A particle in a polyiamond of 43 triangles

·· ·· ·· ·· ·· ·· ·· ▲A ·· ·· ·· ·· ·· ··
·· ·· ·· ·· ·· ·· ▲B ▼C ▲D ▼E ▲F ·· ·· ··
·· ·· ·· ▲G ▼H ▲I ▼J ▲K ▼L ▲M ▼N ▲O ·· ▲P
▲Q ▼R ▲S ▼T ▲U ▼V ▲W ▼X ▲Y ▼Z ▲a ▼b ▲c ▼d
▼e ·· ·· ·· ▼f ·· ▼g ▲h ▼i ▲j ▼k ▲l ▼m ··
·· ·· ·· ·· ·· ·· ·· ·· ▲n ▼o ▲p ▼q ·· ··

These equilateral triangles of side 1 are joined along their common edges. Bound the lowest eigenvalue λ₁ of the continuum −∇² with hard walls. Where is the particle?

Bounds are rounded outwards (lower ones down, upper ones up), and the tabulated levels μ are rounded down. Gaps come from the printed bounds.

The area is 43√3/4, so Faber–Krahn gives λ₁ ≥ 0.9757. Along the three lattice directions, chord lengths ℓ are at most (7, 5, 4) in X, Y, Z and a; (5, 5, 4) in J, K, L and M; (7, 4, 4) in b and c. Each chord costs at least π²/ℓ², |∇ψ|² is 2/3 of the three squared derivatives' sum, and no triangle, listed or not, has a smaller Σ1/ℓ² than the first, so λ₁ ≥ (2π²/3)(1/49 + 1/25 + 1/16) ≥ 0.8087.

Crouzeix–Raviart functions are linear on each triangle and match only at edge midpoints. Their lowest level μ obeys μu = 16u − 4s, where s sums u over the other edges of an edge's two triangles. By Collatz–Wielandt, the largest s/u for any positive u on the 52 inner edges bounds μ from below:

edge | u | s | s/u ≤
AC | 18 | 27 + 39 = 66 | 3.667
BC | 27 | 18 + 41 + 39 = 98 | 3.630
BJ | 41 | 27 + 52 + 71 = 150 | 3.659
CD | 39 | 18 + 27 + 33 + 64 = 142 | 3.642
DE | 33 | 39 + 64 + 18 = 121 | 3.667
DL | 64 | 39 + 33 + 82 + 81 = 235 | 3.672
EF | 18 | 33 + 33 = 66 | 3.667
FN | 33 | 18 + 65 + 37 = 120 | 3.637
GH | 12 | 12 + 31 = 43 | 3.584
GT | 12 | 12 + 11 + 21 = 44 | 3.667
HI | 31 | 12 + 52 + 48 = 112 | 3.613
IJ | 52 | 41 + 31 + 48 + 71 = 191 | 3.674
IV | 48 | 31 + 52 + 38 + 55 = 176 | 3.667
JK | 71 | 41 + 52 + 82 + 86 = 261 | 3.677
KL | 82 | 64 + 71 + 86 + 81 = 302 | 3.683
KX | 86 | 71 + 82 + 74 + 90 = 317 | 3.687
LM | 81 | 64 + 82 + 65 + 88 = 299 | 3.692
MN | 65 | 33 + 81 + 88 + 37 = 239 | 3.677
MZ | 88 | 81 + 65 + 93 + 85 = 324 | 3.682
NO | 37 | 33 + 65 + 38 = 136 | 3.676
Ob | 38 | 37 + 63 + 39 = 139 | 3.658
Pd | 6 | 19 | 3.167
QR | 2 | 1 + 4 = 5 | 2.500
Qe | 1 | 2 | 2.000
RS | 4 | 2 + 11 = 13 | 3.250
ST | 11 | 12 + 4 + 21 = 37 | 3.364
TU | 21 | 12 + 11 + 38 + 16 = 77 | 3.667
UV | 38 | 48 + 21 + 16 + 55 = 140 | 3.685
Uf | 16 | 21 + 38 = 59 | 3.688
VW | 55 | 48 + 38 + 74 + 42 = 202 | 3.673
WX | 74 | 86 + 55 + 42 + 90 = 273 | 3.690
Wg | 42 | 55 + 74 + 24 = 153 | 3.643
XY | 90 | 86 + 74 + 93 + 79 = 332 | 3.689
YZ | 93 | 88 + 90 + 79 + 85 = 342 | 3.678
Yi | 79 | 90 + 93 + 45 + 62 = 290 | 3.671
Za | 85 | 88 + 93 + 63 + 70 = 314 | 3.695
ab | 63 | 38 + 85 + 70 + 39 = 232 | 3.683
ak | 70 | 85 + 63 + 61 + 49 = 258 | 3.686
bc | 39 | 38 + 63 + 19 + 23 = 143 | 3.667
cd | 19 | 6 + 39 + 23 = 68 | 3.579
cm | 23 | 39 + 19 + 26 = 84 | 3.653
gh | 24 | 42 + 45 = 87 | 3.625
hi | 45 | 79 + 24 + 62 = 165 | 3.667
ij | 62 | 79 + 45 + 61 + 44 = 229 | 3.694
jk | 61 | 70 + 62 + 44 + 49 = 225 | 3.689
jo | 44 | 62 + 61 + 18 + 21 = 162 | 3.682
kl | 49 | 70 + 61 + 26 + 24 = 181 | 3.694
lm | 26 | 23 + 49 + 24 = 96 | 3.693
lq | 24 | 49 + 26 + 13 = 88 | 3.667
no | 18 | 44 + 21 = 65 | 3.612
op | 21 | 44 + 18 + 13 = 75 | 3.572
pq | 13 | 24 + 21 = 45 | 3.462

So μ ≥ 16 − 4×314/85 = 104/85, from Za. Liu's bound 1/λ₁ ≤ 1/μ + (0.1893h)² allows for what such functions miss on triangles of side h. With h = 1 it gives λ₁ ≥ 1.172. From above, take a continuous piecewise linear ψ with these values on the lattice with h = 1/2, where dots lie on the wall:

                                 ·
                               ·   ·
                             ·   2   ·   ·   ·
                           ·   5   7   7   5   ·
                 ·   ·   ·   7  12  13  12   7   ·       ·
               ·   2   4   8  14  17  17  14   8   ·   ·   ·
     ·   ·   ·   2   4   8  13  18  20  19  15   8   ·   0   ·
   ·   0   0   1   2   4   8  14  18  20  18  13   7   2   ·
 ·   0   ·   ·   ·   1   ·   7  13  16  17  15  10   4   ·
   ·   ·           ·   ·   ·   5   8  11  12  10   5   ·
     ·               ·       ·   ·   ·   6   7   5   ·
                                   ·   2   3   3   ·
                                 ·   ·   ·   ·   ·

With Σψ² = 6719 and Σψψ′ = 18322 over neighbouring pairs, λ₁ ≤ 32(20157 − 18322)/(20157 + 18322) ≤ 1.527. On finer meshes, the same two methods give:

h | edges | μ | lower | upper | gap/upper | time
1/2 | 233 | 1.374 | 1.357 | 1.516 | 10% | 20 ms
1/4 | 982 | 1.409 | 1.404 | 1.462 | 4.0% | 20 ms
1/8 | 4028 | 1.423 | 1.421 | 1.444 | 1.6% | 70 ms
1/16 | 16312 | 1.4286 | 1.4283 | 1.4370 | 0.61% | 1.2 s (also bounding λ₂ to λ₅)

Given λ₂ ≥ 2.89 from the last mesh, Lehmann–Goerisch with 3781 quartic functions narrows this to 1.432596 ≤ λ₁ ≤ 1.432634.

From the largest down, the probabilities in the best trial state, and in brackets those of the Crouzeix–Raviart eigenvector at h = 1 (both uncertified), are Z 10.4% (9.4%), Y 9.6% (9.1%), X 8.4% (8.2%), M 8.3% (7.3%), K 7.8% (7.5%), L 7.4% (6.8%), a 6.9% (6.5%), k 4.6% (4.4%), i 4.5% (4.8%), W 3.4% (3.9%), j 3.3% (3.8%), J 3.1% (3.6%) and the other 31 together 22.3% (24.7%).